Local energies of the spin-½ XX chain

Each site n ∈ ℤ has a spin Sₙ of length ½ (ħ = 1), and

H = Σₙ [SˣₙSˣₙ₊₁ + SʸₙSʸₙ₊₁].

Bound the ground-state energy per site, e, by Barta's inequality with Jastrow functions.

Bounds are rounded outwards (lower ones down, upper ones and ⟨H⟩ up). Gaps come from the printed bounds.

Turning S₁, S₃, … by π about z leaves no positive off-diagonal element. The ground state is then nonnegative, so for any ψ > 0, e is an average of the local energy Hψ/ψ per site over configurations, and at least its minimum.

For ψ = 1 the local energy is 0 on the repeated pattern ↑, −0.5 on ↑↓, −1/3 on ↑↑↓ and −0.25 on ↑↑↑↓, and a search of all patterns finds nothing lower than −0.5.

For ψ = Πₙ u^(2 SᶻₙSᶻₙ₊₁), lowering Sᶻₙ and raising Sᶻₙ₊₁ multiplies ψ by u^(−2Sᶻₙ₋₁ + 2Sᶻₙ₊₂) (with the values before the move).

pattern | local energy | at u = 5/6
↑ | 0 | 0.0000
↑↓ | −0.5u² | −0.3472
↑↑↓ | −1/3 | −0.3333
↑↑↑↓ | −0.25 | −0.2500
↑↑↓↓ | −0.25u⁻² | −0.3600

Each piece of the local energy depends on at most four consecutive spins, so a configuration is a path through overlapping words, and the lowest is a cycle. The table shows a few, including the lowest from a search of them all, the pattern ↑↑↓↓, so e ≥ −0.36. In units of 1/1800, the pieces that depend on a word's last spin and on none later add up to 0 on ↑↑↑↑, 0 on ↑↑↑↓, −900 on ↑↑↓↑, −1296 on ↑↑↓↓, −900 on ↑↓↑↑, −625 on ↑↓↑↓, 0 on ↑↓↓↑, 0 on ↑↓↓↓, 0 on ↓↑↑↑, 0 on ↓↑↑↓, −625 on ↓↑↓↑, −900 on ↓↑↓↓, −1296 on ↓↓↑↑, −900 on ↓↓↑↓, 0 on ↓↓↓↑, 0 on ↓↓↓↓. With V equal to 0 on ↑↑↑, −648 on ↑↑↓, −252 on ↑↓↑, 0 on ↑↓↓, 0 on ↓↑↑, −252 on ↓↑↓, −648 on ↓↓↑, 0 on ↓↓↓, adding V(word without its first spin) − V(word without its last) brings each to −648 or more.

A matrix-product state of bond dimension 32 gives e ≤ −0.3183. Each row below optimizes one factor for every product of z components of its type and of even degree. The factors printed above were simplified, so a row of the same type can do better. A gap is the distance to −0.3183 as a fraction of |e| ≈ 0.3183.

products | factors | e ≥ | gap | some lowest patterns | ⟨H⟩ in ψ | time
pairs, distance ≤ 1 | 1 | −0.354 | 11% | ↑↓, ↑↑↓↓ | −0.284 | 0.01 s
pairs, distance ≤ 2 | 2 | −0.354 | 11% | ↑↓, ↑↑↓, ↑↑↓↓ | −0.273 | 0.01 s
pairs, distance ≤ 3 | 3 | −0.334 | 4.9% | ↑↓, ↑↑↓↓, ↑↑↑↓↓↓ | −0.306 | 0.01 s
pairs, distance ≤ 4 | 4 | −0.334 | 4.9% | ↑↓, ↑↑↓↓, ↑↑↑↓↓↓ | −0.304 | 0.02 s
pairs, distance ≤ 5 | 5 | −0.3267 | 2.6% | ↑↓, ↑↑↓↓, ↑↑↓↑↓↓ | −0.3122 | 0.04 s
pairs, distance ≤ 6 | 6 | −0.3267 | 2.6% | ↑↓, ↑↑↓↓, ↑↑↓↑↓↓ | not computed | 0.09 s
degree ≤ 4, distance ≤ 5 | 15 | −0.3267 | 2.6% | ↑↓, ↑↑↓↓, ↑↑↓↑↓↓ | −0.290 | 0.2 s
degree ≤ 4, distance ≤ 6 | 26 | −0.3267 | 2.6% | ↑↓, ↑↑↓↓, ↑↑↓↑↓↓ | not computed | 0.6 s

So local energies and that state give −0.3267 ≤ e ≤ −0.3183. The lower bound comes from the optimized factors of the row “pairs, distance ≤ 5”, by a separate certificate that is not printed. For comparison, locally translation-invariant density matrices on seven spins give e ≥ −0.3267 (0.2 s).